Exactly solvable pieces for the spin-1/2 Heisenberg model on the pendant-spin pyrochlore lattice, J = (1, 1)

Spins 1/2 sit on the infinite pyrochlore lattice with one extra site hanging from every site. Its 3D cell has eight sites (A1 to A4, B1 to B4), and A2(0,−1,0) is A2 shifted by (0,−1,0) cells. Each cell's 16 bonds form two symmetry classes:
class 1, J₁ = 1: A1–A2, A1–A2(0,−1,0), A1–A3, A1–A3(−1,0,0), A1–A4, A1–A4(0,0,1), A2–A3, A2–A3(−1,1,0), A2–A4, A2–A4(0,1,1), A3–A4, A3–A4(1,0,1) (making a connected net)
class 2, J₂ = 1: A1–B3, A2–B2, A3–B4, A4–B1 (to the pendant sites, making dimers)
H = Σ J Sᵢ·Sⱼ counts each bond once, with ħ = 1. Bound the ground-state energy per site, e.

Decimal bounds are rounded outwards (lower ones down, upper ones up). Gaps and percentages come from the printed numbers.

Let cₖ be the mean of ⟨S·S⟩ over class k. The classes have 3/2 and 1/2 bonds per site, so e = (3/2)c₁ + (1/2)c₂. An operator inequality on a small piece, averaged over its symmetry copies, constrains c₁ and c₂ in any state. Minimizing e under such constraints gives a lower bound. A piece's sites are numbered as listed, and a sum of spins shares its letter with its quantum number.

Single bonds allow −3/4 ≤ c₁, c₂ ≤ 1/4, so e ≥ −3/2, with the optimum c = (−3/4, −3/4).

Stars.
(a) On the four-arm star {A1, A2, A3, A4, B3}, K = S₂+S₃+S₄+S₅ and T = S₁+K give S₁·K = (1/2)T(T+1) − (1/2)K(K+1) − 3/8, with minimum −3/2 at (K, T) = (2, 3/2) (next −1 at (1, 1/2), then 0 at (0, 1/2)). Its bonds 1–2, 1–3, 1–4 (class 1) and 1–5 (class 2) give 3c₁ + c₂ ≥ −3/2, which the last optimum's −3 violates.
By (a), e = (1/2)(3c₁ + c₂) ≥ −3/4, now at c = (−1/4, −3/4).

Simplices.
(b) On the triangle {A1, A2, A4}, T = S₁+S₂+S₃ gives S₁·S₂ + S₁·S₃ + S₂·S₃ = (1/2)T(T+1) − 9/8, with minimum −3/4 at T = 1/2 (next 3/4 at 3/2). Its three bonds of class 1 give 3c₁ ≥ −3/4, which the last optimum's −3/4 just meets.
They gain nothing, as c = (−1/4, −3/4) still satisfies the one inequality kept for these pieces.

Complete multipartite pieces.
(c) On the square {A1, A2, A3, A4} (opposite corners first), K = S₁+S₂, L = S₃+S₄ and T = K+L give K·L = (1/2)T(T+1) − (1/2)L(L+1) − (1/2)K(K+1), with minimum −2 at (K, L, T) = (1, 1, 0) (next −1 at (1, 1, 1)). Its four bonds of class 1 give 4c₁ ≥ −2, which the last optimum's −1 satisfies.
They gain nothing, as c = (−1/4, −3/4) still satisfies the one inequality kept for these pieces.

Pieces with weighted inner bonds.
(d) On the 5-site piece {A1, B3, A2, A3, A4}, K = S₃+S₄+S₅, L = S₂+K and T = S₁+L give 3S₁·L + S₃·S₄ + S₃·S₅ + S₄·S₅ = (3/2)T(T+1) − (3/2)L(L+1) + (1/2)K(K+1) − 9/4, with minimum −15/4 at (K, L, T) = (1/2, 1, 1/2) and (3/2, 2, 3/2) (next −9/4 at (3/2, 1, 1/2)). Its bonds 1–3, 1–4, 1–5, 3–4, 3–5, 4–5 (class 1) and 1–2 (class 2), counted with their weights, give 12c₁ + 3c₂ ≥ −15/4, which the last optimum's −21/4 violates.
By c₂ ≥ −3/4 and (d), e = (1/8)c₂ + (1/8)(12c₁ + 3c₂) ≥ −3/32 − 15/32 = −9/16, now at c = (−1/8, −3/4).

Trial states give upper bounds.
Put A3, A4, B2 and B3 down and A1, A2, B1 and B4 up in every cell. Then 8 of 12 and 4 of 4 bonds are antiparallel, so c = (−1/12, −1/4) and e ≤ −1/4 = −0.25.
On each antiparallel bond, with i up and j down, now apply exp(−2iθ SˣᵢSʸⱼ), and write s = sin θ, u = cos θ. These gates commute, and a partner of spin S shortens a site's mean spin by u^(2S). Summing 2S over a site's partners gives m = 5 (A1, A2, A3, A4) and 1 (B1, B2, B3, B4). With g = uᵐ⁻¹, a gated bond's ⟨S·S⟩ is multiplied by gᵢgⱼ + s(gᵢ + gⱼ), and any other's by u^(2S) for each partner that its ends don't share:
  c₁ = (1/12)u⁶ − (1/6)u⁸ − (1/3)su⁴
  c₂ = −(1/4)u⁴ − (1/4)s − (1/4)su⁴
At s = 0.31, c ≈ (−0.1341, −0.3451) and e ≤ −0.3737.
Or isolate the bonds {A1, B3}, {A2, B2}, {A3, B4} and {A4, B1}, repeated in every cell. Rotation-averaged ground states make all other bonds vanish. So e ≤ (−4 × 3/4)/8 = −3/8 = −0.375.

Each row keeps the pieces above it, except in the last column. Gaps run from the exact fractions above to the −3/8 of the product of pieces, relative to its magnitude.
pieces added | inequalities kept for these pieces (the strongest for each left side) | e ≥ | gap | e ≥ from these and single bonds
single bonds | 4 | −1.5000 | 300% | −1.5000
stars | 5 | −0.7500 | 100% | −0.7500
simplices | 1 | −0.7500 | 100% | −0.7500
complete multipartite pieces | 1 | −0.7500 | 100% | −1.1250
pieces with weighted inner bonds | 12 | −0.5625 | 50% | −0.5625
The last column also rests on:
  for simplices, e = (1/2)c₂ + (1/2)(3c₁) ≥ −3/8 − 3/8 = −3/4
  for complete multipartite pieces, e = (1/2)c₂ + (3/8)(4c₁) ≥ −3/8 − 3/4 = −9/8
Of the inequalities kept in all rows together, 15 aren't printed above, as no bound in the table needs them.

So −0.5625 ≤ e ≤ −0.3750. The product of pieces, with c = (0, −3/4), leaves slack 0 in c₂ ≥ −3/4 and 3/2 in (d). Multiplied by 1/8 and 1/8, that is 0% and 100% of the gap of 3/16. With e ≤ −3/8, the inequalities above force −0.250 ≤ c₁ ≤ 0.000; c₂ ≤ 0.000.